Blume–Capel model on the spinel cation lattice, with J₁, J₂, J₃, J₄ and D

The infinite spinel cation lattice has sites (1,1,−3), (3,−1,−1) of type A and (0,0,0), (2,2,0), (2,0,2), (0,2,2) of type B, repeated with periods (4,4,0), (4,0,4) and (0,4,4), with metric R² = x² + y² + z². Each site has a spin S = 0 or ±1, and H = Σ J SᵢSⱼ + Σ D Sᵢ², counting each pair once, with couplings labelled by symmetry class.

class | R² | example | pairs per site
1 | 8 | (0,0,0) to (2,2,0), B–B | 2
2 | 11 | (−3,1,1) to (0,0,0), A–B | 4
3 | 12 | (−1,3,−1) to (−3,1,1), A–A | 2/3
4 | 24 | (0,0,0) to (4,−2,2), B–B | 4

Bound the ground-state energy per site, E₀, for (J₁, J₂, J₃, J₄, D) = (−4, 1, −1, 1, 1), (5, 4, −3, 1, 7), (−6, 3, 4, 3, 5) and (4, 1, 2, −1, 3).

With spatial averages Q = ⟨S²⟩ and C = ⟨SᵢSⱼ⟩, the energy per site is E = 2J₁C₁ + 4J₂C₂ + (2/3)J₃C₃ + 4J₄C₄ + (1/3)DQ_A + (2/3)DQ_B. An inequality that holds in every state of a small cluster can be averaged over all the cluster's symmetry images. That makes it a linear constraint on these moments in any configuration, periodic or not. Below, a, b, c, … are the values on a cluster's sites, in order, and brackets give the classes of their pairs. Each step adds a constraint that the last optimum violates, and minimizes E again. The steps were picked from a wider search, with the final certificate known.

For (−4, 1, −1, 1, 1), E = (1/3)Q_A + (2/3)Q_B − 8C₁ + 4C₂ − (2/3)C₃ + 4C₄. Term by term, E ≥ −50/3 at the moments (Q_A, Q_B, C₁, C₂, C₃, C₄) = (0, 0, 1, −1, 1, −1).
On the pair a (0,0,0), b (2,2,0) [types BB; in class 1], the integer N = b−a has ⟨N⟩ = 0 and ⟨N²⟩ = 2Q_B − 2C₁, so N(N−1) ≥ 0 gives L₁ = Q_B − C₁ ≥ 0. It was −1 at the last optimum; now linear programming gives E ≥ −16 at (0, 1, 1, −1, 1, −1).
On (−1,3,−1), (−3,1,1) [types AA; in class 3], (b−a)(b−a−1) ≥ 0 gives L₂ = Q_A − C₃ ≥ 0. It was −1; now E ≥ −47/3 at (1, 1, 1, −1, 1, −1).
On the triangle a (−2,−2,0), b (0,0,0), c (2,0,2) [types BBB; ab, bc in class 1; ac in 4], (2b−a−c)(2b−a−c−1) ≥ 0 gives L₃ = 3Q_B − 4C₁ + C₄ ≥ 0. It was −2; now E ≥ −35/3 at (1, 1, 1/2, −1, 1, −1).
On the sites of L₃, −ab + ac − bc ≥ −1 in all 3³ states, so L₄ = 1 − 2C₁ + C₄ ≥ 0. It was −1; now E ≥ −73/9 at (1, 1/3, 0, −1, 1, −1).
On (0,0,0), (−3,1,1) [types BA; in class 2], a² + ab ≥ 0 in all 3² states, so L₅ = Q_B + C₂ ≥ 0. It was −2/3; now E ≥ −23/3 at (1, 1, 1, −1, 1, 1).
The certificate is E + 23/3 = (1/3)L₂ + 4L₄ + (2/3)L₅ + (10/3)(1 + C₂) + (1/3)(1 − C₃), in which no term is negative. From above, a search of periodic cells suggests S = +1 on type A and S = −1 on type B. Per cell SᵢSⱼ sums to 12 over 12, −24 over 24, 4 over 4 and 24 over 24 pairs, which matches the optimum, so E₀ = −23/3.
Relative to the ordering energy (a uniformly random configuration’s energy minus this one’s), 2/3 + 23/3 = 25/3, the gap went 108%, 100%, 96%, 48%, 5.3%, 0, and dropping one constraint reopens it to 4.0% (L₂), 48% (L₄) or 5.3% (L₅). For general couplings the multipliers are −2J₁ − 8J₄ on L₁, D/3 on L₂, 4J₄ on L₄, (6J₁ + 24J₄ + 2D)/3 on L₅, (12J₂ − 6J₁ − 24J₄ − 2D)/3 on (1 + C₂) and (−2J₃ − D)/3 on (1 − C₃). Varying D alone, the proof holds for 0 ≤ D ≤ 2.

For (5, 4, −3, 1, 7), E = (7/3)Q_A + (14/3)Q_B + 10C₁ + 16C₂ − 2C₃ + 4C₄. With L₁ to L₅, E ≥ −76/3 at (0, 1, −1, −1, 0, −1).
On the sites of L₅, b² + ab ≥ 0 in all 3² states, so L₆ = Q_A + C₂ ≥ 0. It was −1; now E ≥ −25 at (1, 1, −1, −1, 1, −1).
On a (0,−2,−2), b (3,−1,−1), c (0,0,0), d (2,2,0), e (2,0,2) [types BABBB], add these lines, whose means follow the arrows:
  4b² → 4Q_A
  2c² + a² + d² + e² → 5Q_B
  3(ac + cd + ce) + 2de → 11C₁
  6bc + 4(ab + bd + be) → 18C₂
  2(ad + ae) → 4C₄
Over 3⁵ states the least sum is 0, so L₇ = 4Q_A + 5Q_B + 11C₁ + 18C₂ + 4C₄ ≥ 0. It was −24; now E ≥ −35/9 at (1, 0, −1, 11/18, 1, −1).
On the sites of L₁, a² + b² + 2ab ≥ 0 in all 3² states, so L₈ = Q_B + C₁ ≥ 0. It was −1; now E ≥ −11/3 at (1, 1/7, −1/7, 1/21, 1, −1).
On the sites of L₇, add:
  2b² → 2Q_A
  a² + c² + d² + e² → 4Q_B
  2(ac + cd + ce + de) → 8C₁
  3(ab + bc + bd + be) → 12C₂
  2(ad + ae) → 4C₄
Over 3⁵ states the least sum is 0, so L₉ = Q_A + 2Q_B + 4C₁ + 6C₂ + 2C₄ ≥ 0. It was −1; now E ≥ −3 at (1, 1/4, −1/4, −1/4, 1, 1/2).
The certificate is E + 3 = (2/3)L₇ + (2/3)L₉ + (1 − Q_A) + 2(1 − C₃). Take S = −1 where y ≡ 0 mod 4; S = +1 for 1, 3; otherwise S = 0 (6-site cell). Per cell SᵢSⱼ sums to 2 over 12, −12 over 24, 4 over 4 and 4 over 24 pairs, and the moments are (1, 1/2, 1/6, −1/2, 1, 1/6), so E₀ = −3.
Relative to the ordering energy, 14/3 + 3 = 23/3, the gap went 291%, 287%, 12%, 8.7%, 0, and dropping one constraint reopens it to 20% (L₇) or 8.7% (L₉).

For (−6, 3, 4, 3, 5), E = (5/3)Q_A + (10/3)Q_B − 12C₁ + 12C₂ + (8/3)C₃ + 12C₄. With L₁ to L₉, E ≥ −767/57 at (1, 1, 13/19, −1, −1, 7/19).
On a (−4,2,−2), b (−1,3,−1), c (0,0,0), d (−3,1,1), e (−2,4,2) [types BABAB], add:
  3(b² + d²) → 6Q_A
  2(a² + c² + e²) → 6Q_B
  5(ab + ad + bc + be + cd + de) → 30C₂
  6bd → 6C₃
  4(ac + ae + ce) → 12C₄
Over 3⁵ states the least sum is 0, so L₁₀ = Q_A + Q_B + 5C₂ + C₃ + 2C₄ ≥ 0. It was −62/19; now E ≥ −71/9 at (1, 1/3, 0, 1/3, −1, −1).
On (0,0,0), (4,−2,2) [types BB; in class 4], a² + b² + 2ab ≥ 0 in all 3² states, so L₁₁ = Q_B + C₄ ≥ 0. It was −2/3; now E ≥ −109/15 at (1, 1, 0, 1/5, −1, −1).
On the sites of L₁₀, add:
  ab + ad + bc + be + cd + de → 6C₂
  bd → C₃
  ac + ae + ce → 3C₄
Over 3⁵ states the least sum is −2, so L₁₂ = 2 + 6C₂ + C₃ + 3C₄ ≥ 0. It was −4/5; now E ≥ −193/27 at (1, 5/9, 2/9, 1/9, −1, −5/9).
On a (0,−2,−2), b (4,2,−2), c (0,0,0), d (2,2,0), e (4,−2,2), f (2,0,2) [types BBBBBB], add:
  8(c² + d² + f²) + 4(a² + b² + e²) → 36Q_B
  −12(cd + cf + df) − 14(ac + bd + ef) → −78C₁
  9(ad + af + bc + bf + ce + de) → 54C₄
Over 3⁶ states the least sum is −12, so L₁₃ = 2 + 6Q_B − 13C₁ + 9C₄ ≥ 0. It was −23/9; now E ≥ −58/9 at (8/15, 1, 1/5, 2/15, −1, −3/5).
On the sites of L₂, a² + b² + 2ab ≥ 0 in all 3² states, so L₁₄ = Q_A + C₃ ≥ 0. It was −7/15; now E ≥ −631/99 at (1, 26/33, 5/11, −4/33, −1, −1/11).
On the sites of L₁₀, add:
  2(b² + d²) → 4Q_A
  2(ab + ad + bc + be + cd + de) → 12C₂
  4bd → 4C₃
  ac + ae + ce → 3C₄
Over 3⁵ states the least sum is −1, so L₁₅ = 1 + 4Q_A + 12C₂ + 4C₃ + 3C₄ ≥ 0. It was −8/11; now E ≥ −37/6 at (1, 3/4, 1/2, −1/4, −1/2, 0).
The certificate is E + 37/6 = (145/48)L₄ + (7/12)L₁₀ + (17/18)L₁₂ + (11/24)L₁₃ + (41/144)L₁₅ + (1/18)(1 − Q_A). Take S = 0 where x + y − z ≡ 4, 12 mod 16; S = −1 for 0, 5, 11; otherwise S = +1 (12-site cell). Per cell SᵢSⱼ sums to 12 over 24, −12 over 48, −4 over 8 and 0 over 48 pairs, which matches the optimum, so E₀ = −37/6.
Relative to the ordering energy, 10/3 + 37/6 = 19/2, the gap went 77%, 18%, 12%, 10%, 2.9%, 2.2%, 0, and dropping one constraint reopens it to 11% (L₄), 2.0% (L₁₀), 6.0% (L₁₂), 10% (L₁₃) or 2.2% (L₁₅). The simpler choice of S = +1 on type A and S = −1 on type B has moments (1, 1, 1, −1, 1, 1), so the certificate's nonzero term is L₁₃ = 4, and it lies (11/24)·4 = 11/6 above the lower bound.

For (4, 1, 2, −1, 3), E = Q_A + 2Q_B + 8C₁ + 4C₂ + (4/3)C₃ − 4C₄. With L₁ to L₁₅, E ≥ −97/9 at (1, 1, −1, −1/9, −1, 1).
On (0,0,0), (2,2,0), (4,−2,2) [types BBB; ab in 1; ac, bc in 4], (a+b−2c)(a+b−2c−1) ≥ 0 gives L₁₆ = 3Q_B + C₁ − 4C₄ ≥ 0. It was −2; now E ≥ −25/3 at (1, 1, −1, 0, −1, 1/2).
On the sites of L₁₆, ab − ac − bc ≥ −1 in all 3³ states, so L₁₇ = 1 + C₁ − 2C₄ ≥ 0. It was −1; now E ≥ −17/3 at (1, 1, −1, 1/6, −1, 0).
On a (−1,3,−1), b (0,0,0), c (2,2,0), d (−3,1,1), e (2,0,2), f (0,2,2) [types ABBABB], add:
  a² + d² → 2Q_A
  2(b² + c² + e² + f²) → 8Q_B
  5(bc + bf + cf) + 4(be + ce + ef) → 27C₁
  4(ab + ac + af) + 2(bd + df) → 16C₂
  5ad → 5C₃
  2cd − 2de → 0, in a further class 5, with R² = 27
Over 3⁶ states the least sum is −4, so L₁₈ = 4 + 2Q_A + 8Q_B + 27C₁ + 16C₂ + 5C₃ ≥ 0. It was −46/3; now E ≥ −1706/615 at (32/205, 122/205, −44/205, −32/205, −32/205, 161/410).
On a (−1,3,−1), b (0,0,0), c (2,2,0), d (−3,1,1), e (2,0,2), f (0,2,2), g (−1,−1,3) [types ABBABBA], add:
  2d² + a² + g² → 4Q_A
  b² + c² + e² + f² → 4Q_B
  2(bc + be + bf + ce + cf + ef) → 12C₁
  ab + ac + af + bd + bg + df + eg + fg → 8C₂
  2(ad + dg) → 4C₃
Over 3⁷ states the least sum is 0, so L₁₉ = Q_A + Q_B + 3C₁ + 2C₂ + C₃ ≥ 0. It was −74/205; now E ≥ −30095/11763 at (2849/3921, 2441/3921, −173/1307, −1372/3921, −989/3921, 567/1307).
On a cluster of 9 sites, optimized weights (not listed), checked on all 3⁹ states, give L₂₀ = 13 + 18Q_A + 30Q_B + 102C₁ + 78C₂ + 24C₃ − 3C₄ ≥ 0. It was −4436/1307; now E ≥ −10535/4131 at (505/1377, 769/1377, −149/459, −52/459, 379/1377, 155/459).
On a (0,−2,−2), b (−2,0,−2), c (−2,−2,0), d (0,0,0), e (2,2,0), f (2,0,2), g (0,2,2) [types BBBBBBB], add:
  a² + b² + c² + e² + f² + g² → 6Q_B
  2(ab + ac + bc + ef + eg + fg) + ad + bd + cd + de + df + dg → 18C₁
  −3(ae + af + be + bg + cf + cg) → −18C₄
Over 3⁷ states the least sum is −6, so L₂₁ = 1 + Q_B + 3C₁ − 3C₄ ≥ 0. It was −590/1377; now E ≥ −65/27 at (7/9, 1, −1/3, −1/9, −5/9, 1/3).
The certificate is E + 65/27 = (13/9)L₁₇ + (1/27)L₁₈ + (7/27)L₁₉ + (1/27)L₂₀ + (1/3)L₂₁. Take S = −1 where 2x + y ≡ 0, 1, 5, 6 mod 8; otherwise S = +1 (12-site cell). Per cell SᵢSⱼ sums to −8 over 24, 0 over 48, −8 over 8 and 16 over 48 pairs, and the moments are (1, 1, −1/3, 0, −1, 1/3), so −65/27 ≤ E₀ ≤ −7/3. The gap, (1/27)·2 = 2/27, comes from L₂₀ = 2. The search did not close it.
Relative to the ordering energy, 2 + 7/3 = 13/3, the gap went 195%, 138%, 77%, 10%, 5.2%, 5.0%, 1.7%, and dropping one constraint widens it to 5.8% (L₁₇), 2.1% (L₁₈), 2.2% (L₁₉), 4.7% (L₂₀) or 5.0% (L₂₁). The simpler choice of S = −1 where x ≡ 3 mod 4; S = +1 for 1; otherwise S = 0 (6-site cell) has moments (1, 0, 0, 0, −1, 0), so the certificate's nonzero terms are L₁₇ = 1, L₁₈ = 1, L₂₀ = 7 and L₂₁ = 1, and it lies (13/9)·1 + (1/27)·1 + (1/27)·7 + (1/3)·1 = 56/27 above the lower bound.

The searches whose results were kept took 0.7 s.